Cutting planes from counting electrons and coupling spins: the valence electrons of NS⁻ at 3.45 Å

NS⁻, with its nuclei 3.45 Å apart along z. We keep 12 electrons in 8 atom-centred combinations of ROHF/cc-pVTZ orbitals of the triplet, and freeze the other 12. They are 1 = s(N), 2 = s(S), 3 = px(S), 4 = py(S), 5 = p(N→S), 6 = p(S→N), 7 = px(N), 8 = py(N).

H = Σ h_pq E_pq + ½ Σ (pq|rs)(E_pq E_rs − δ_qr E_ps), where E_pq = a_p†a_q + b_p†b_q, and a and b annihilate up and down electrons. Our bounds are for this finite model, defined by these rounded integrals, with h_pq = h_qp, (pq|rs) = (qp|rs) = (rs|pq) and all others zero. Repulsion integrals under 2 were replaced by their mean field. All energies are in millihartree.
h11 = −4301, h22 = −3849, h33 = −3242, h44 = −3242, h55 = −3792, h66 = −3331, h77 = −3812, h88 = −3812, h12 = −2, h15 = −164, h16 = 1, h25 = 16, h26 = −148, h37 = −2, h48 = −2, h56 = 85
(11|11) = 676, (11|22) = 148, (11|33) = 146, (11|44) = 146, (11|55) = 617, (11|66) = 164, (11|77) = 647, (11|88) = 647, (22|22) = 520, (22|33) = 465, (22|44) = 465, (22|55) = 162, (22|66) = 462, (22|77) = 149, (22|88) = 149, (33|33) = 456, (33|44) = 406, (33|55) = 159, (33|66) = 406, (33|77) = 147, (33|88) = 147, (44|44) = 456, (44|55) = 159, (44|66) = 406, (44|77) = 147, (44|88) = 147, (55|55) = 624, (55|66) = 182, (55|77) = 580, (55|88) = 580, (66|66) = 457, (66|77) = 166, (66|88) = 166, (77|77) = 672, (77|88) = 605, (88|88) = 672
(15|15) = 121, (17|17) = 131, (18|18) = 131, (23|23) = 101, (24|24) = 101, (26|26) = 97, (34|34) = 25, (36|36) = 25, (46|46) = 25, (56|56) = 3, (57|57) = 32, (58|58) = 32, (78|78) = 34
(11|15) = −19, (11|16) = 3, (11|25) = −3, (11|26) = 23, (11|56) = −13, (22|15) = 18, (22|16) = −4, (22|25) = −2, (22|26) = −7, (22|37) = −2, (22|48) = −2, (22|56) = −14, (33|15) = 17, (33|16) = −3, (33|25) = −2, (33|56) = −10, (44|15) = 17, (44|16) = −3, (44|25) = −2, (44|56) = −10, (55|15) = 24, (55|16) = 2, (55|25) = −2, (55|26) = 28, (55|56) = −11, (66|15) = 22, (66|16) = −3, (66|26) = 12, (66|56) = −10, (77|15) = 5, (77|25) = −2, (77|26) = 23, (77|56) = −12, (88|15) = 5, (88|25) = −2, (88|26) = 23, (88|56) = −12
(15|16) = −5, (15|26) = 6, (15|56) = 3, (17|23) = 3, (17|57) = 9, (18|24) = 3, (18|58) = 9, (25|26) = −6, (26|56) = 4

How far can a lower bound on the energy E of the lowest triplet be raised by linear inequalities that can be derived by hand, with no new matrix conditions? The variational 2-RDM (two-electron reduced density matrix) lower bound, or bootstrap, is a semidefinite program. Its unknowns are the one- and two-body moments (expectation values), and it minimizes ⟨H⟩ under conditions that the true state meets. The moments that it finds, the minimizer, need not be those of any state. They can be taken real, and averaged over spin rotations and the changes of orbitals' signs that leave H unchanged. For an open shell, averaging over rotations makes the program smaller but the bound weaker. We start with the sum rules ⟨N⟩ = 12, ⟨E_pq N⟩ = 12⟨E_pq⟩ and ⟨S²⟩ = 2, and with ⟨O†O⟩ ≥ 0 for every O that removes two electrons (the P condition), adds two (Q) or moves one (G). At each step we try several further conditions, and keep the cheapest that gains at least two thirds as much as the best.

For orbital 1, say, n1 = E11, m1 = 2 − n1, q1 = n1 − 1, S1 is its spin, and z1 and s1 project on zero and single occupation. A configuration lists the number of electrons in each orbital. The upper bound comes from a truncated configuration-interaction (CI) trial state, here CI in the configurations 22221111, 22222011 and 22220211, at −24186.199. Its main configurations, with their weights rounded down, are 22221111 94.2%, 22222011 5.4%, 22220211 0.32%. We build several such states with the help of full CI, which is affordable here, and pick one with a small error. Full CI also guides the search, by showing how much is left to gain. Numbers are computed in floating point unless they are called proved. Proved bounds are rounded outwards. Unproved energies and gains can be off by 1 in their last digit, as we round them so that they add up. Working uses the printed numbers, an expectation value given without working uses the unrounded moments, and a 0 may be a small number rounded.

Step 1. P, Q and G give −24215.055, which leaves a gap of 28.856. We show a few of the moments, rounded, in units of 10⁻³. We mostly pick ones that differ a lot from the trial state's, or that a test below depends on.
moment | meaning | trial state | minimizer
q7 | excess electrons in px(N) | 0 | 94
q8 | excess electrons in py(N) | 0 | 94
m3q6 | holes in px(S) times excess electrons in p(S→N) | 0 | 216
m4q6 | holes in py(S) times excess electrons in p(S→N) | 0 | 216
S6·S7 | spin correlation of p(S→N) and px(N) | −369 | −99
S6·S8 | spin correlation of p(S→N) and py(N) | −369 | −99
E51 | an electron from s(N) to p(N→S) | 0 | 45
Against the trial state, the minimizer changes the terms of H that move no electrons by −26.00. Among the others, it saves most on moving an electron from s(N) to p(N→S) (−2.49), then an electron from px(S) to px(N) (−1.64), then an electron from py(S) to py(N) (−1.64).

To find the numbered tests, we scan thousands of simple inequalities at the minimizer, and pick a few that it breaks, favouring short ones with a large estimated gain.

(1) X = m3 + m4 − q6, or 5 less the electrons in px(S), py(S) and p(S→N), takes integer values, so X² ≥ X.
⟨X⟩ = ⟨m3 + m4 − q6⟩ = 323 + 323 − 331 = 315
⟨X²⟩ = ⟨1 + m3 + m4 + 2 z3 + 2 z4 − s6 + 2 m3m4 − 2 m3q6 − 2 m4q6⟩ = 1000 + 323 + 323 + 2(0) + 2(0) − 652 + 2(0) − 2(216) − 2(216) = 130
⟨½X(X − 1)⟩ = ½(130) − ½(315) = −92.5, which is impossible. The trial state gives 3.2.

(2) X = q7 + q8, the electrons in px(N) and py(N) less 2, takes integer values, so X² ≥ X.
⟨X⟩ = ⟨q7 + q8⟩ = 94 + 94 = 188
⟨X²⟩ = ⟨2 − s7 − s8 + 2 q7q8⟩ = 2000 − 906 − 906 + 2(−31) = 126
⟨½X(X − 1)⟩ = ½(126) − ½(188) = −31, which is impossible. The trial state gives 0.

A condition's cost is its number of Lagrange multipliers: one for an equation or inequality, and r(r + 1)/2 for each spin block with r rows, which makes 6304 for P, Q and G. Its gain is the rise in the bound when we add it and solve again.
condition | cost | gain
(1) alone | 1 | 18.463
(2) alone | 1 | 0.103
(1) and (2) | 2 | 18.463
(2) for every choice of orbitals | 28 | 4.477
(1) for every choice of orbitals | 56 | 18.494
We keep (1) alone, and the gap falls to 10.393.

Step 2. The unit is now 10⁻⁴.
moment | meaning | trial state | minimizer
q5 | excess electrons in p(N→S) | 511 | 886
s6 | p(S→N) singly occupied | 9424 | 8511
q5q7 | excess electrons in p(N→S) times excess electrons in px(N) | 0 | −101
S5·S6 | spin correlation of p(N→S) and p(S→N) | −4356 | −5518
E65 | an electron from p(N→S) to p(S→N) | 3363 | 4660

(3) X = q5 + q7 + q8, the electrons in p(N→S), px(N) and py(N) less 3, takes integer values, so X² ≥ X.
⟨X⟩ = ⟨q5 + q7 + q8⟩ = 886 + 96 + 96 = 1078
⟨X²⟩ = ⟨3 − s5 − s7 − s8 + 2 q5q7 + 2 q5q8 + 2 q7q8⟩ = 30000 − 8948 − 9903 − 9903 + 2(−101) + 2(−101) + 2(21) = 884
⟨½X(X − 1)⟩ = ½(884) − ½(1078) = −97, which is impossible. The trial state gives 32. Mixing in 97/129 ≈ 75% of the trial state would repair it, so alone it can close at most that much of the gap.

(4) The spin of p(S→N) can't pair fully with p(N→S), px(N) and py(N) at once. They have spin j ≤ 3/2, and its product with a spin ½ is at least −(j + 1)/2. So S6·(S5 + S7 + S8) ≥ −(5/4) s6.
⟨(5/4) s6 + S5·S6 + S6·S7 + S6·S8⟩ = (5/4)(8511) + (−5518) + (−2952) + (−2952) ≈ −783, which is impossible. The trial state gives 34.

A triangle inequality says that the probabilities of an occupation pattern on three spin orbitals and of its opposite have a nonnegative sum.
condition | cost | gain
(3) alone | 1 | 0.872
(4) alone | 1 | 0.095
(2) alone | 1 | 0.000
(3) and (4) | 2 | 1.022
(2) for every choice of orbitals | 28 | 0.033
(3) for every choice of orbitals | 56 | 0.875
all triangle inequalities | 1120 | 0.020
The last addition has cut the gain of (2) for every choice of orbitals from 4.477 to 0.033. We keep (3) alone, and the gap falls to 9.521.

Step 3.
moment | meaning | trial state | minimizer
s6 | p(S→N) singly occupied | 9424 | 8441
m3q6 | holes in px(S) times excess electrons in p(S→N) | 0 | 441
m4q6 | holes in py(S) times excess electrons in p(S→N) | 0 | 441
S5·S6 | spin correlation of p(N→S) and p(S→N) | −4356 | −5525
E65 | an electron from p(N→S) to p(S→N) | 3363 | 4874

(5) X = m2 + m3 + m4 − q6, or 7 less the electrons in s(S), px(S), py(S) and p(S→N), takes integer values, so X² ≥ X.
⟨X⟩ = ⟨m2 + m3 + m4 − q6⟩ = 46 + 545 + 545 − 182 = 954
⟨X²⟩ = ⟨1 + m2 + m3 + m4 + 2 z2 + 2 z3 + 2 z4 − s6 + 2 m2m3 + 2 m2m4 − 2 m2q6 + 2 m3m4 − 2 m3q6 − 2 m4q6⟩ = 10000 + 46 + 545 + 545 + 2(9) + 2(5) + 2(5) − 8441 + 2(0) + 2(0) − 2(43) + 2(1) − 2(441) − 2(441) = 885
⟨½X(X − 1)⟩ = ½(885) − ½(954) = −34.5, which is impossible. The trial state gives 32. So alone it can close at most 34.5/66.5 ≈ 52% of the gap.

condition | cost | gain
(5) alone | 1 | 0.653
(4) alone | 1 | 0.150
(2) for every choice of orbitals | 28 | 0.020
We keep (5) alone, and the gap falls to 8.868.

Step 4.
moment | meaning | trial state | minimizer
q6 | excess electrons in p(S→N) | −511 | 254
s6 | p(S→N) singly occupied | 9424 | 8444
S5·S6 | spin correlation of p(N→S) and p(S→N) | −4356 | −5594
E51 | an electron from s(N) to p(N→S) | 0 | 328
E65 | an electron from p(N→S) to p(S→N) | 3363 | 4905
Against the trial state, the minimizer changes the terms of H that move no electrons by +8.77. Among the others, it saves most on moving an electron from p(N→S) to p(S→N) (−9.90).

(6) W = 8 S5·S6 + 5 S6·S7 vanishes unless p(S→N) has an unpaired electron. If only orbital 5 has one too, W ≥ −6, and if only 7 has, W ≥ −15/4. If both have, W is 13/4 in the quartet and −27/4 or ¼ in the doublets. So W ≥ −(27/4) s6.
⟨(27/4) s6 + 8 S5·S6 + 5 S6·S7⟩ = (27/4)(8444) + 8(−5594) + 5(−3045) = −2980, which is impossible. The trial state gives 10288. So alone it can close at most 2980/13268 ≈ 22% of the gap.

condition | cost | gain
(6) alone | 1 | 0.036
(4) alone | 1 | 0.186
(2) for every choice of orbitals | 28 | 0.017
(6) for every choice of orbitals | 336 | 0.097
We keep (4) alone, and the gap falls to 8.682.

In one more step we solve with 4 conditions, but the one that we would keep narrows the gap by under 1%. We stop without it.

Erdahl's T1 condition is ⟨O†O + OO†⟩ ≥ 0 for any sum O of products of three annihilators. The three-body terms cancel. T2 is like T1, but for products of a creator followed by two annihilators. T2′ extends T2 by letting each of its two squares add its own single annihilators, on any of the same orbitals, to O.
These four additions cost 4, and close 70% of the gap. Leaving out each addition in turn would lose 0.000, 0.000, 0.689 and 0.186. So (1), for one, could now be dropped. For comparison, P, Q and G would leave 28.739 with all of T1 at a cost of 15792, or 25.849 with all of T2′ at a cost of 164856. On top of all of T2′, our inequalities would still gain 19.829, so it doesn't imply them all.

For the member of the multiplet with Sz = S, which S₊ annihilates, instead of the average over rotations, P, Q and G alone would cost 18200 and leave an energy gap of 24.880.

For the conditions that we kept, the Lagrange multipliers write H as a constant plus terms with nonnegative expectation values (a sum-of-squares certificate, too long to print). Rounding them and the trial state, checking in exact arithmetic and rounding the result outwards proves −24194.881 ≤ E ≤ −24186.198.
Evaluating the certificate in the trial state shows where the remaining gap is, rounded so as to add up: 0.039 in P, 3.072 in Q, 4.409 in G, 1.152 in (5) and 0.010 in (4). The other conditions have under 0.001 each. Full CI gives −24189.646, so 3.447 of the gap is the trial state's own error.